Bounds on the magnetization curve of the spin-1 Heisenberg antiferromagnet on the stacked square-octagon lattice, J = (1/4, 1, 2/3)

Spins 1 sit on the infinite stacked square-octagon lattice (identical layers directly above each other). Its 3D cell has four sites (A1 to A4), and A4(0,−1,0) is A4 shifted by (0,−1,0) cells. Each cell's ten bonds form three symmetry classes:
class 1, J₁ = 1/4: A1–A2, A1–A3, A2–A4, A3–A4 (in a layer, making squares)
class 2, J₂ = 1: A1–A4(0,−1,0), A2–A3(1,0,0) (in a layer, making dimers)
class 3, J₃ = 2/3: A1–A1(0,0,1), A2–A2(0,0,1), A3–A3(0,0,1), A4–A4(0,0,1) (between layers, making chains)
H = Σ J Sᵢ·Sⱼ − h Σ Sᶻᵢ counts each bond once, with ħ = 1. Bound the ground-state energy per site e at every h ≥ 0, and the field h* at which all spins become polarized.

Decimal bounds and ranges are rounded outwards (lower ends down, upper ends up). Gaps and the trial energy's size come from the rounded bounds.

Let c₁, c₂, c₃ be the mean of ⟨S·S⟩ over each class, and m that of ⟨Sᶻ⟩. Then e = (1/4)c₁ + (1/2)c₂ + (2/3)c₃ − hm. A piece with total spin T has Tᶻ ≤ T, so any rising line under its levels, plotted against T, is an operator inequality in Tᶻ. Averaged over the piece's symmetry copies, it holds for these means in any state. S₁, S₂, … are a piece's spins as listed, and a sum of spins shares its letter with its quantum number.

The bond A1–A2 has levels −2, −1, 1 at T = 0, 1, 2, so c₁ ≥ max[−2, 2m − 2, 4m − 3].
The bond A1–A4(0,−1,0) likewise gives c₂ ≥ max[−2, 2m − 2, 4m − 3].
The bond A1–A1(0,0,1) likewise gives c₃ ≥ max[−2, 2m − 2, 4m − 3].
(a) On the square {A1, A4(0,−1,1), A1(0,0,1), A4(0,−1,0)} (opposite corners first), K = S₁+S₂, L = S₃+S₄ and T = K+L give K·L = (1/2)T(T+1) − (1/2)L(L+1) − (1/2)K(K+1). Its lowest level for each T is −6, −5, −3, 0, 4 at T = 0, 1, 2, 3, 4, and Tᶻ averages to 4m. So
  2c₂ + 2c₃ ≥ max[−6, 4m − 6, 8m − 7, 12m − 9, 16m − 12].
(b) On the five-arm star {A1, A2, A3, A1(0,0,1), A1(0,0,−1), A4(0,−1,0)}, K = S₂+…+S₆ and T = S₁+K give S₁·K = (1/2)T(T+1) − (1/2)K(K+1) − 1. Its lowest level for each T is −2, −3, −4, −5, −6, −1, 5 at T = 0, 1, 2, 3, 4, 5, 6, and Tᶻ averages to 6m. So
  2c₁ + c₂ + 2c₃ ≥ max[−6, 30m − 26, 36m − 31].
(c) The square {A1, A2(0,0,1), A2, A1(0,0,1)} (opposite corners first) has the levels of (a), and Tᶻ averages to 4m. So
  2c₁ + 2c₃ ≥ max[−6, 4m − 6, 8m − 7, 12m − 9, 16m − 12].

Minimizing e under these, with c₁ ≤ 1, c₂ ≤ 1, c₃ ≤ 1 and |m| ≤ 1, gives a broken line:
h | optimal c₁, c₂, c₃ | optimal m | e ≥
0 to 5/6 | −1/2, −1, −2 | 0 | −47/24
5/6 to 2 | −1, −1, −3/2 | 1/4 | −7/4 − (1/4)h
2 to 17/6 | −7/5, −7/5, −9/10 | 3/10 | −33/20 − (3/10)h
17/6 to 13/3 | −1, −1, −1/2 | 1/2 | −13/12 − (1/2)h
13/3 to 17/3 | 0, 0, 0 | 3/4 | −(3/4)h
above 17/3 | 1, 1, 1 | 1 | 17/12 − h
As e is concave in h, and its slope is at least −1, only the corners need proof, each by a positive combination of the inequalities. For example:
  h = 0: e = (1/24)c₃ + (3/8)(c₂ + c₃) + (1/8)(2c₁ + c₂ + 2c₃) ≥ −1/12 − 9/8 − 3/4 = −47/24
  h = 17/6: e = (1/12)(c₁ − 2m) + (1/2)(c₂ + c₃ − 4m) + (1/6)(c₁ + c₃ − 4m) ≥ −1/6 − 7/4 − 7/12 = −5/2
  h = 17/3: e = (1/4)(c₁ − 4m) + (1/2)(c₂ − 4m) + (2/3)(c₃ − 4m) ≥ −3/4 − 3/2 − 2 = −17/4

Trial states give upper bounds. In the cone state the spins have azimuth 0° at A1, 180° at A2, 180° at A3, 0° at A4, advancing by 180°, 180° and 180° per cell along the axes, and one polar angle θ. So e ≤ −(17/12) sin²θ + (17/12) cos²θ − h cos θ, which is least at cos θ = (3/17)h, up to 1.
State 1 has all spins up: c₁ = 1, c₂ = 1, c₃ = 1 and m = 1, so e ≤ 17/12 − h.

The pieces are added one at a time below. Gaps are relative to 1.416, the size of the trial energy at h = 0. The last column is what the inequalities allow once e is at most the trial energy, before that is rounded.
h | e ≥ from bonds | with (a) | with (b) | with (c) | e ≤ | gap | m over its saturated value
0 | −2.834 | −2.334 | −1.959 | −1.959 | −1.416 (cone) | 38% | ≤ 0.39
1 | −2.834 | −2.334 | −2.000 | −2.000 | −1.504 (cone) | 35% | ≤ 0.53
2 | −2.834 | −2.375 | −2.292 | −2.250 | −1.769 (cone) | 34% | ≤ 0.64
3 | −2.917 | −2.667 | −2.667 | −2.584 | −2.210 (cone) | 26% | 0.11 to 0.77
4 | −3.417 | −3.167 | −3.167 | −3.084 | −2.828 (cone) | 18% | 0.28 to 0.86
5 | −3.917 | −3.750 | −3.750 | −3.750 | −3.622 (cone) | 9.0% | 0.55 to 0.95

Above h = 17/3 the lower bound equals the polarized state's energy, so h* ≤ 17/3 < 5.667. The cone is lower than that state up to h = 17/3. So h* = 17/3 exactly.